Lehmann's bounds on two ¹Σg⁺ levels of Be₂H⁷⁺ (line, R = 0.5 bohr)

Two electrons move in the continuum around fixed nuclei: Be(1), H and Be(2) lie on a line in that order, with spacing R, where R = 0.5. In atomic units Ĥ = h₁ + h₂ + 1/r₁₂, with h = −∇²/2 − 4/r_Be(1) − 1/r_H − 4/r_Be(2). Energies omit the nuclear repulsion, 2·4/0.5 + 16/1 = 32. The point group is D∞h, of whose rotations about the z axis only multiples of 45° are used to sort the states. In the sector ¹Σg⁺ (totally symmetric), the levels are E₀ ≤ E₁ ≤ …, with each multiplet counted once. Enclose the lowest few together.

Energy bounds are rounded outwards (lower ones and ρ down, upper ones up), and certified gaps are rounded up. The height above E₀ and its percentage come from the printed bounds.

The states of h below −2.04 are counted by the eigenvalues above 1 of its Birman–Schwinger kernel. Expanding that in 1950 Sturmians, with a bound on the rest, shows that eigenvalue number 30 is at most 0.974, so there are only 29: 5×σg + 4×σu + 4×πu + 2×πg + 2×δg + δu + φu. Gaussian orbitals |i⟩ approximate those, and 2×σg + πg + σu + πu more allow for correlation. Bounds on their residuals prove h ≥ Σ eᵢ|i⟩⟨i| − 2.04(1 − P), where P projects on all 36. These are the main ones used below, with their radius about the centre of charge, their mean inverse distance from each kind of centre (which shows where they sit) and their e:

orbital | √⟨r²⟩ | ⟨1/r_Be(1)⟩ | ⟨1/r_H⟩ | e
1σg | 0.550 | 2.47 | 2.45 | −15.060
1σu | 0.640 | 2.73 | 1.85 | −12.948
2σg | 0.919 | 1.57 | 1.84 | −6.222
3σg | 1.2 | 1.07 | 1.03 | −5.596
2σu | 1.5 | 0.97 | 0.85 | −4.744
4σg | 2.1 | 0.71 | 0.82 | −3.149
5σg | 2.3 | 0.60 | 0.57 | −2.956

Without repulsion a configuration has its bare energy, the sum of its e. A state with an electron outside P is only known to lie above −15.060 − 2.04 = −17.100, a ceiling on every bound from these orbitals. Bazley's projection restores part of the repulsion: by Cauchy–Schwarz, 1/r₁₂ is at least the operator that is (Q r₁₂ Q)⁻¹ on a set Q of configurations and 0 elsewhere, so that replacement lowers every level.

Alone in Q, a configuration is lifted by 1/⟨r₁₂⟩, which is less than its true ⟨1/r₁₂⟩, while the others stay at their bare energies. The lowest few are:

sector | configuration | bare | ⟨r₁₂⟩ | bare + 1/⟨r₁₂⟩ | ⟨1/r₁₂⟩
¹Σg⁺ | (1σg)² | −15.060 − 15.060 = −30.120 | 0.7040 | −28.70 | 1.93
¹Σg⁺ | (1σu)² | −12.948 − 12.948 = −25.896 | 0.8012 | −24.65 | 1.91
¹Σg⁺ | 1σg 2σg | −15.060 − 6.222 = −21.282 | 0.9331 | −20.21 | 1.62
¹Σg⁺ | 1σg 3σg | −15.060 − 5.596 = −20.656 | 1.265 | −19.87 | 1.04
¹Σg⁺ | 1σg 4σg | −15.060 − 3.149 = −18.209 | 1.988 | −17.71 | 0.723
¹Σg⁺ | 1σg 5σg | −15.060 − 2.956 = −18.016 | 2.263 | −17.57 | 0.580
¹Σg⁺ | 1σu 2σu | −12.948 − 4.744 = −17.692 | 1.491 | −17.02 | 0.946

That projection supplies a ρ ≤ Eₙ. Take the lowest n Ritz functions ψ of K correlated Gaussians, with upper bounds λ and residuals r = (Ĥ − λ)ψ. If their matrix of (Ĥ − x)(Ĥ − ρ) has k negative eigenvalues, then at least k levels lie between x and ρ, so Eₙ₋ₖ > x. That is Lehmann's bound. Even with half its kinetic energy, h is certified to stay above −24. So with T the electrons' kinetic energy and any s > 0, Ĥ + c ≥ (T + s)/2 for c = 48 + s/2. Dividing the product by Ĥ + c gives a weighted bound, in which (ρ + c)μ takes the place of ‖r‖² when x is near λ, for a certified μ ≥ 2⟨r|(T + s)⁻¹|r⟩. For comparison, "one by one" estimates the gap from applying that to single functions from the top down, each taking as its ρ the better of the result for the level above and Bazley's bound on it.

¹Σg⁺ has 7·8/2 (σg⊗σg) + 5·6/2 (σu⊗σu) + 5·6/2 (πu⊗πu) + 3·4/2 (πg⊗πg) + 2·3/2 (δg⊗δg) + 1·2/2 (δu⊗δu) + 1·2/2 (φu⊗φu) = 69 configurations. With Q made from the lowest orbitals:

orbitals | size of Q | E₀ ≥ | E₁ ≥ | E₂ ≥
1 | 1 | −28.700 | −25.896 | −21.282
2 | 2 | −28.594 | −24.452 | −21.282
4 | 3 | −28.583 | −24.449 | −21.282
5 | 5 | −28.563 | −24.385 | −20.656
7 | 10 | −28.538 | −24.346 | −20.111
13 | 14 | −28.533 | −24.342 | −20.109
18 | 29 | −28.524 | −24.323 | −20.056
29 | 43 | −28.520 | −24.314 | −20.053
31 | 56 | −28.477 | −24.261 | −19.970
36 | 69 | −28.440 | −24.175 | −19.957

Take n = 2, ρ = −19.957, s = 10 and c = 53. In brackets is each Ritz value's gap to its weighted lower bound, with both rounded outwards:

K | λ₀ | λ₁ | seconds
8 | −28.274 (0.725) | −23.867 (2.058) | 0.5
16 | −28.341 (0.176) | −23.972 (0.557) | 1.0
32 | −28.356 (0.028) | −23.996 (0.069) | 2.0
64 | −28.3588 (0.0025) | −23.9995 (0.0055) | 5.7
128 | −28.35908 (0.00019) | −23.99977 (0.00044) | 20
256 | −28.359100 (0.000021) | −23.999788 (0.000051) | 75

At K = 256, the certified gaps compare with the estimates from the matrix's diagonal alone:

level | ‖r‖²/(ρ − λ) | unweighted gap | μ(ρ + c)/(ρ − λ) | weighted gap | one by one
E₀ | 1.24/8.402100 ≈ 0.15 | 0.15 | 5.00×10⁻⁶·33.043/8.402100 ≈ 2.0×10⁻⁵ | 0.000021 | 3.3×10⁻⁵
E₁ | 1.74/4.042788 ≈ 0.43 | 0.44 | 6.18×10⁻⁶·33.043/4.042788 ≈ 5.1×10⁻⁵ | 0.000051 | 5.1×10⁻⁵

level | leading configurations (uncertified) | best enclosure | height above E₀
E₀ | (1σg)² 97% | [−28.359121, −28.359100] | —
E₁ | (1σu)² 95% | [−23.999839, −23.999788] | [4.359261, 4.359333] (±0.00083%)